Density-matrix conditions for a pentagonal prism in the attractive Hubbard model

The 10 sites have one orbital each, and the 15 bonds are 1–2–3–4–5, 6–7–8–9–10, 1–5, 1–6, 2–7, 3–8, 4–9, 5–10 and 6–10. The Hamiltonian is H = −t Σ hᵢⱼ + U Σ nᵢ↑nᵢ↓, where hᵢⱼ = Σσ (c†ᵢσ cⱼσ + h.c.) hops along a bond. Here t = 1 and U = −4, so energies are in units of t.

We bound E₀, the lowest energy of this finite lattice model with 12 electrons and any spin, by minimizing ⟨H⟩ under conditions that every two-electron density matrix obeys. The dual solutions are verified in interval arithmetic.

Bounds are rounded outwards (lower ones down, upper ones up). Gaps, gains and their percentages come from the printed numbers.

The one-electron levels are −3, −1.618 (twice), −1, 0.382 (twice), 0.618 (twice) and 2.618 (twice), so 12 free electrons close a shell below a gap of 0.236. The best determinant found gives E₀ ≤ −29.459 and a Lanczos vector of spin 0 over 44,100 determinants gives E₀ ≤ −30.755, a correlation energy of 1.296.

Averaged over spin rotations and the 20 permutations of the sites that preserve H, the one- and two-electron density matrices have 177 distinct entries, which fix ⟨H⟩ and are tied by ⟨Σnᵢ⟩ = 12 and ⟨c†c(Σnᵢ − 12)⟩ = 0. Condition D asks for ⟨A†A⟩ ≥ 0 for every combination A of products cc, which gives blocks of 55 singlet and 45 triplet pairs. Alone, it lets all 66 electron pairs take the ground state of two electrons with the one-body terms divided by 11. That energy is at least −4.0249 for a singlet and −0.4199 for a triplet, so E₀ ≥ 66×(−4.0249) = −265.6434.

Q does the same for c†c†, and G for c†c less a constant, with 100 charge and 100 spin operators. T1 and T2 ask for ⟨A†A + AA†⟩ ≥ 0 with A made of ccc or of c†cc, in which three-electron terms cancel; T2 has 1000 spin-½ and 450 spin-3/2 operators. Symmetry splits the blocks further.

conditions | largest block | seconds | E₀ ≥ | gap/correlation energy
DQ | 18 | 0.2 | −121.545 | 7005%
DG | 26 | 0.3 | −31.474 | 55%
DQG | 26 | 0.4 | −31.256 | 39%
DQG + T1 | 83 | 2.0 | −31.157 | 31%
DQG + T2 terms within a bond | 27 | 0.5 | −31.256 | 39%
DQG + T2 terms on any two sites | 72 | 0.9 | −31.212 | 35%
DQG + T1 + T2 | 252 | 27 | −30.955 | 15%

The optima found violate the missing conditions by these lowest eigenvalues, for A with a unit vector of coefficients over distinct products of spin orbitals.

optimum | Q (singlet, triplet) | G (charge, spin) | T1 (spin ½, 3/2) | T2 (spin ½, 3/2)
D | −0.53, −0.47 | −7.3, −7.9 | −1.2, −1.2 | −7.9, −7.9
DQ | imposed | −3.0, −3.0 | −0.48, −0.44 | −3.0, −3.0
DG | −0.083, −0.038 | imposed | −0.095, −0.048 | −0.14, −0.085
DQG | imposed | imposed | −0.038, −0.014 | −0.067, −0.039
DQG + T1 | imposed | imposed | imposed | −0.029, −0.021

A most violated T2 operator at the DQG optimum has 0.1%, 26.1% and 73.8% of its weight on one, two and three sites. Of the 0.301 that T1 and T2 gain together, T1 alone brings 33% and T2 within bonds 0%. Taking one block out of DQG lowers its unrounded bound by 89.727 for G's spin block, 0.112 for G's charge block, 0.045 for Q's singlets, 0.029 for D's singlets and 0.017 for Q's triplets, and by under 0.001 for D's triplets. Some of the uncertified optimal moments compare with the symmetry-averaged trial state's as follows.

moment | DQ | DQG | all five | trial state
⟨n₁↑n₁↓⟩ | 2.975 | 0.515 | 0.507 | 0.503
⟨h₁₂⟩ | 0.175 | 0.776 | 0.790 | 0.798
⟨h₁₆⟩ | 0.161 | 0.578 | 0.557 | 0.535
⟨S₁·S₂⟩ | −0.013 | −0.039 | −0.044 | −0.048
⟨S₁·S₆⟩ | −0.011 | −0.024 | −0.026 | −0.026
natural occupation 5 | 1.149 | 1.206 | 1.230 | 1.258
natural occupation 6 | 1.149 | 1.206 | 1.230 | 1.258
natural occupation 7 | 1.119 | 0.909 | 0.875 | 0.848
natural occupation 8 | 1.119 | 0.909 | 0.875 | 0.848

As U varies, the first three rungs give these lower bounds.

U | best determinant | trial spin | E₀ ≤ | DQ | DG | DQG | last gap/correlation energy
−4 | −29.459 | 0 | −30.755 | −121.545 | −31.474 | −31.256 | 39%
1 | −9.345 | 0 | −9.545 | −10.000 | −9.707 | −9.607 | 31%
2 | −6.072 | 0 | −6.462 | −7.562 | −7.062 | −6.772 | 79%
4 | 0.152 | 0 | −0.936 | −3.123 | −2.647 | −1.815 | 81%
8 | 10.431 | 0 | 8.708 | 5.231 | 4.484 | 7.022 | 98%
16 | 27.081 | 2 | 25.924 | 21.469 | 16.146 | 23.566 | 204%